Ground-space overlaps and the gap of a 4-state chain with a matrix-product ground state

On an infinite chain with the states |0⟩, |1⟩, |2⟩, |3⟩, Ω has amplitudes ⋯A(s₁)A(s₂)⋯, where
A(0) = [[2,−1], [−1,0]]
A(1) = [[1,0], [−1,0]]
A(2) = [[0,1], [−2,2]]
A(3) = [[0,1], [0,0]]
In H = Σhᵢ, each h projects 2 adjacent sites on the kernel of their density matrix in Ω. Bound the bulk gap Δ.

All bounds are rounded outwards (lower ones down, upper ones up). Percentages come from the printed bounds.

The entries of A(s₁)A(s₂) give the 2-site states that occur in Ω:
(1,1): 5|00⟩ + 3|01⟩ + 2|02⟩ + 2|10⟩ + |11⟩ − |20⟩ − |21⟩ − 2|22⟩ − |30⟩ − |31⟩ − 2|32⟩
(1,2): −2|00⟩ + 2|03⟩ − |10⟩ + |12⟩ + |13⟩ + 2|22⟩ + 2|32⟩
(2,1): −2|00⟩ − |01⟩ − 2|10⟩ − |11⟩ − 6|20⟩ − 4|21⟩ − 4|22⟩
(2,2): |00⟩ − |02⟩ − |03⟩ + |10⟩ − |12⟩ − |13⟩ + 2|20⟩ + 2|22⟩ − 2|23⟩
They span 4 of 16 dimensions. Products of length 1 span all 2×2 matrices and 2 sites have exactly 4 zero-energy states. So on any longer stretch those differ only by their end indices, and Ω is the infinite chain's only one.

Lower bounds. Let εₘ be the least nonzero level of m consecutive terms with open ends. Terms more than 1 apart commute, so their products are ≥ 0, and ‖h‖ ≤ 1. Squaring the block and adding its translates, as Knabe did, then gives Δ ≥ (mεₘ − 1)/(m − 1). Gosset and Mozgunov's weights j(m + 1 − j) on the terms give (25/21)(ε₄ − 1/5) at m = 4. A semidefinite program also finds a γ for which H² − γH splits into positive m-term pieces and positive distant products, so Δ ≥ γ.
m | largest matrix | εₘ ≥ | Knabe | Gosset–Mozgunov | unknowns in the program | γ | seconds
2 | 63 | 0.2791 | none | none | 67 | 0.149 | 0.08
3 | 255 | 0.2770 | none | none | 1771 | 0.2580 | 5
4 | 1023 | 0.2721 | 0.0294 | 0.0858 | – | not run | 1

The transfer map E(X) = ΣA(s)XA(s)ᵀ is [[5,−2,−2,3], [−3,0,−1,2], [−3,−1,0,2], [6,−4,−4,4]] on X₁₁,X₁₂,X₂₁,X₂₂. From (x − 1)(x − 9)(x² + x + 6) = 0 its top eigenvalue is λ = 9, with left eigenvector L = [[3,−1], [−1,1]] and right R = [[22,−1], [−1,28]]. The next in modulus is 2.449e^(±0.57πi), so the correlation length is 0.768.

Inner products of n-site ground states are entries of Eⁿ:
E²: [[55,−20,−20,19], [0,−1,−2,−3], [0,−2,−1,−3], [78,−24,−24,18]]
E³: [[509,−166,−166,161], [−9,14,13,−18], [−9,13,14,−18], [642,−204,−204,210]]
E⁴: [[4507,−1496,−1496,1507], [−234,77,76,−45], [−234,76,77,−45], [5694,−1920,−1920,1950]]
E⁵: [[40553,−13546,−13546,13565], [−1899,572,571,−576], [−1899,571,572,−576], [51690,−17268,−17268,17202]]
They fix δ = ‖G_XY G_YZ − G_XYZ‖, where G projects on the zero-energy states of adjacent stretches X, Y, Z. Following Fannes, Nachtergaele and Werner, cover the chain by blocks XY of m terms, s = |X| = |Z| sites apart. Each is at least εₘ(1 − G), and those projectors add up to an operator with gap at least 1 − 2δ. Averaging over the s placements gives Δ ≥ (s/m)εₘ(1 − 2δ):
2+1+2 sites: δ ≤ 0.682, no bound
2+2+2 sites: δ ≤ 0.113, Δ ≥ (2/3)·0.2770·0.774 ≥ 0.142
3+2+3 sites: δ ≤ 0.109, Δ ≥ (3/4)·0.2721·0.782 ≥ 0.159
Nachtergaele's martingale method instead sorts an excitation by the leftmost site Z at which it leaves the ground space. If YZ has n sites and m terms, X is infinite and δ√n < 1, then Δ ≥ εₘ(1 − δ√n)²/m:
∞+2+1 sites: δ ≤ 0.129, δ√3 ≤ 0.224, Δ ≥ 0.2791·0.776²/2 ≥ 0.0840
∞+3+1 sites: δ ≤ 0.0439, δ√4 ≤ 0.088, Δ ≥ 0.2770·0.912²/3 ≥ 0.0767
∞+4+1 sites: δ ≤ 0.0107, δ√5 ≤ 0.024, Δ ≥ 0.2721·0.976²/4 ≥ 0.0647

One site has density matrix [[472,224,105,−91], [224,132,88,−4], [105,88,176,26], [−91,−4,26,84]]/864. A single mode Σₓe^(ikx)(Oₓ − ⟨O⟩)Ω is orthogonal to Ω, so Δ is at most its energy f/S, where f and S are the Fourier sums over all x of ⟨O₀†HOₓ⟩ and of the connected Cₓ = ⟨O₀†Oₓ⟩. Cₓ and S come from unrounded values. The 9 best distinct bounds from the |s⟩⟨t|, with k the best multiple of π/2 or π/3 for each O:
O | ⟨O⟩ | C₀, C₁, C₂ | f | k | S | Δ ≤
|0⟩⟨0| | 59/108 | 0.248, 0.0534, 0.0113 | 0.332 + 0.0632 cos k | 0 | 0.367 | 1.08
|0⟩⟨1| | 7/27 | 499/5832, 0.0138, −89/34992 | 0.119 + 0.0243 cos k | π/3 | 0.102 | 1.29
|0⟩⟨2| | 35/288 | 0.189, −0.00512, 0.000749 | 0.2148 + 0.02214 cos k | π | 0.1946 | 0.991
|0⟩⟨3| | −91/864 | 0.0861, −0.0102, 0.00580 | 0.0905 − 0.0141 cos k | π | 0.117 | 0.895
|2⟩⟨0| | 35/288 | 0.532, −0.00512, 0.000749 | 0.5177 + 0.02474 cos k | π | 0.5372 | 0.918
|2⟩⟨1| | 11/108 | 0.142, −0.0109, 83/34992 | 0.18859 − 0.0089463 cos k | π | 0.16743 | 1.18
|2⟩⟨2| | 11/54 | 473/2916, 17/729, −11/2916 | 0.1535 + 0.005709 cos k | 0 | 0.1996 | 0.798
|2⟩⟨3| | 13/432 | 0.0963, 0.0140, −0.00422 | 0.1004 + 0.02175 cos k | π/2 | 0.1056 | 0.951
|3⟩⟨3| | 7/72 | 455/5184, −49/5184, −35/15552 | 0.1239 − 0.02336 cos k | 2π/3 | 0.1014 | 1.34
Optimizing a plane wave of one tensor that replaces the A's on 1, 2, 3, 4 sites (12, 48, 192, 768 parameters, 5 s) gives Δ ≤ 0.269, 0.2641, 0.2638, 0.2638 at k = 9π/16.

So 0.2580 ≤ Δ ≤ 0.2638, a width of 2.2% of the upper bound. Overlapping blocks reach 60% of the upper bound, and the martingale method 32%.